Bose–Hubbard model on the triangular tube at fixed chemical potential: moment bootstrap

Each site of the infinite triangular tube (three legs, joined by a triangle of rungs at every step) holds any number of bosons, n = b†b. A site has 2 leg bonds and 2 rung bonds.
H = −Σ_leg (b_i†b_j + h.c.) − ¼ Σ_rung (b_i†b_j + h.c.) + (3/2) Σ n_i(n_i − 1) − (3/2) Σ n_i.
Bound e, the lowest energy per site over all particle numbers.

Bounds and proved ranges are rounded outwards (lower ends down, upper ends up). Gaps come from the rounded bounds.

For a first lower bound, dropping (b_i − b_j)†(b_i − b_j) ≥ 0 from every bond leaves (3/2)n(n − 1) − 4n on each site. For n = 0, 1, 2, … this convex function starts 0, −4, −5, −3, 2, so e ≥ −5.

Trial states give the upper bounds −3.452 from a mean-field product with ⟨n⟩ = 1.61 and |⟨b⟩| = 1.20; −3.514 from a product of clusters of 4 sites; −3.495, −3.542, −3.555 and −3.557 from matrix-product states of bond dimension 2, 4, 8 and 12.

The bootstrap works with the moments of a large periodic lattice's ground state, which stays a ground state when averaged over the space group, complex conjugation and the global phase. Let 1 be a neighbour of site 0 across a leg bond and 2 be a neighbour across a rung bond, and average over the choices. Then
e = −(3/2)⟨n⟩ + (3/2)⟨b†²b²⟩ − 2⟨b₀†b₁⟩ − ½⟨b₀†b₂⟩.
Minimizing this under constraints that the ground state obeys gives a lower bound. For any operators O, the matrix ⟨O†O′⟩ is positive (positivity), and ⟨[H, O]⟩ = 0 (stationarity). As no O can lower the energy, the matrix G(O, O′) = ½⟨O†[H, O′] + O′†[H, O]⟩ is positive too (stability). For example,
G(b, b) = (3/2)⟨n⟩ − 3⟨b†²b²⟩ + 2⟨b₀†b₁⟩ + ½⟨b₀†b₂⟩
G(b†, b†) = −3/2 + (9/2)⟨n⟩ + 3⟨b†²b²⟩ − 2⟨b₀†b₁⟩ − ½⟨b₀†b₂⟩
G(n, n) = 2⟨b₀†b₁⟩ + ½⟨b₀†b₂⟩
G(b², b²) = −6⟨b†³b³⟩ + 4⟨b₀†²b₀b₁⟩ + ⟨b₀†²b₀b₂⟩
G(b†b², b†b²) = −(3/2)⟨b†²b²⟩ − (15/2)⟨b†³b³⟩ − 3⟨b†⁴b⁴⟩ + 4⟨b₀†²b₀b₁⟩ + ⟨b₀†²b₀b₂⟩ + 2⟨b₀†³b₀²b₁⟩ + ½⟨b₀†³b₀²b₂⟩
G(b†², b†²) = 36⟨n⟩ + 36⟨b†²b²⟩ + 6⟨b†³b³⟩ − 8⟨b₀†b₁⟩ − 2⟨b₀†b₂⟩ − 4⟨b₀†²b₀b₁⟩ − ⟨b₀†²b₀b₂⟩
G(b, b†b²) = −(3/2)⟨b†²b²⟩ − 3⟨b†³b³⟩ + 2⟨b₀†²b₀b₁⟩ + ½⟨b₀†²b₀b₂⟩

The first rung is positivity for the operators 1, b₀², b₀³, and b, b† and n on site 0 and its 4 neighbours. Later rungs add stationarity and stability, which grow with the moments in use, and these groups of operators with their adjoints (not counting any that the first rung has):
hops (8 operators): b_i†b_j, n_j on bonds at site 0
far (48 operators): b within five steps
two-step (24 operators): b_i†b_k for two-step paths that contain site 0, other than the hops
cubics (42 operators): b_i, n_i b_i, n_i b_j, b_i†b_j² on the hops' bonds
pairs (17 operators): b_i², b_i b_j there
quartics (25 operators): b_i†²b_i², b_i†²b_i b_j, n_i n_j there
integers: ⟨O†(n₀ − m)(n₀ − m − 1)O′⟩ is positive, for m = 0…3 and O of degree 2 or less
Each dual certificate is checked in interval arithmetic. Its residual is controlled by a priori bounds ⟨b†ᵏbᵏ⟩ ≤ 2.4, 3.2, 3.5, 4.8, … for k = 1, 2, …, which follow from G(bᵏ, bᵏ) ≥ 0.

Each row keeps the earlier constraints. Where there was a choice, the first column shows the gap that each candidate would leave, and the best was taken. Gaps to −3.557 are relative to the size of the best trial state's hopping energy, which is 3.65.
gap if added | added | moments | largest matrix | e ≥ | gap | seconds (other candidates excluded)
– | first rung | 11 | 6 | −5.042 | 41% | 0.02
– | stationarity and stability | 17 | 6 | −5.042 | 41% | 0.03
hops 7.7%, far 41%, two-step 19%, cubics 12%, pairs 41%, quartics 31%, integers 40% | hops | 78 | 14 | −3.838 | 7.7% | 0.05
far 7.6%, two-step 5.3%, cubics 4.8%, pairs 5.8%, quartics 4.2%, integers 7.7% | quartics | 190 | 39 | −3.711 | 4.2% | 0.1
far 4.2%, two-step 2.6%, cubics 3.8%, pairs 4.2%, integers 4.1% | two-step | 360 | 63 | −3.651 | 2.6% | 0.4
far 2.4%, cubics 2.2%, pairs 2.5%, integers 2.5% | cubics | 537 | 63 | −3.638 | 2.2% | 1
far 1.3%, pairs 2.2%, integers 2.2% | far | 902 | 63 | −3.605 | 1.3% | 3
pairs 1.3%, integers 1.3% | integers | 920 | 63 | −3.605 | 1.3% | 4
– | pairs | 920 | 63 | −3.605 | 1.3% | 4
The last rung has 119 stationarity equations. Its gap is 4.4%* without quartics, 3.8% without stability, 2.3% without cubics, 2.2% without far, 2.2% without hops, 2.0% without two-step, 1.4% without stationarity and still 1.3% without integers or without pairs. An asterisk means that the solver stalled short of the optimum, and the entry is the best that was certified with those constraints or some of them.

Some optimal moments of the first and last rungs follow. They are uncertified, and quantities at an optimum use their unrounded values. Extremizing a moment on the last rung, with the energy held below the best trial state's, proves a range for it. A dash marks a first-rung moment that isn't in e, or a range that wasn't calculated.
moment | first rung | last rung | proved range
⟨n⟩ | 1.83 | 1.63 | 1.56 to 1.71
⟨b†²b²⟩ | 1.53 | 1.67 | 1.50 to 1.87
⟨b₀†b₁⟩ | 1.83 | 1.48 | 1.39 to 1.56
⟨b₀†b₂⟩ | 1.833 | 1.408 | –
⟨n₀n₁⟩ | – | 2.509 | –
⟨b†³b³⟩ | – | 0.980 | –
At the last optimum, G(b, b†b²)² ≤ G(b, b) G(b†b², b†b²) reads 0.728² ≤ 1.09 × 2.12. The density is strictly between 1 and 2, which excludes a Mott insulator of integer filling. In all, −3.605 ≤ e ≤ −3.557. Fitted to the last rung's moments, the operator A ≈ b₀ + 0.5n₀b₀ − 0.61 Σ_leg b_j − 0.15 Σ_rung b_j + 0.056n₀ Σ_leg b_j + 0.015n₀ Σ_rung b_j − 0.095 Σ_leg n_j b_j − 0.034 Σ_rung n_j b_j has ⟨A†A⟩ = 0.0030 before rounding, against 1.6 for its first term alone, so its square is a nearly tight constraint.

With stationarity, stability, hops, quartics and two-step added, at other chemical potentials:
coefficient of Σ n | e ≥ | trial state's e | ⟨n⟩
0 | −1.585 | −1.509 | 0.87 to 1.23
−3/4 | −2.518 | −2.433 | 1.13 to 1.50
−9/4 | −4.99 | −4.87 | 1.65 to 2.03
−3 | −6.51 | −6.39 | 1.91 to 2.29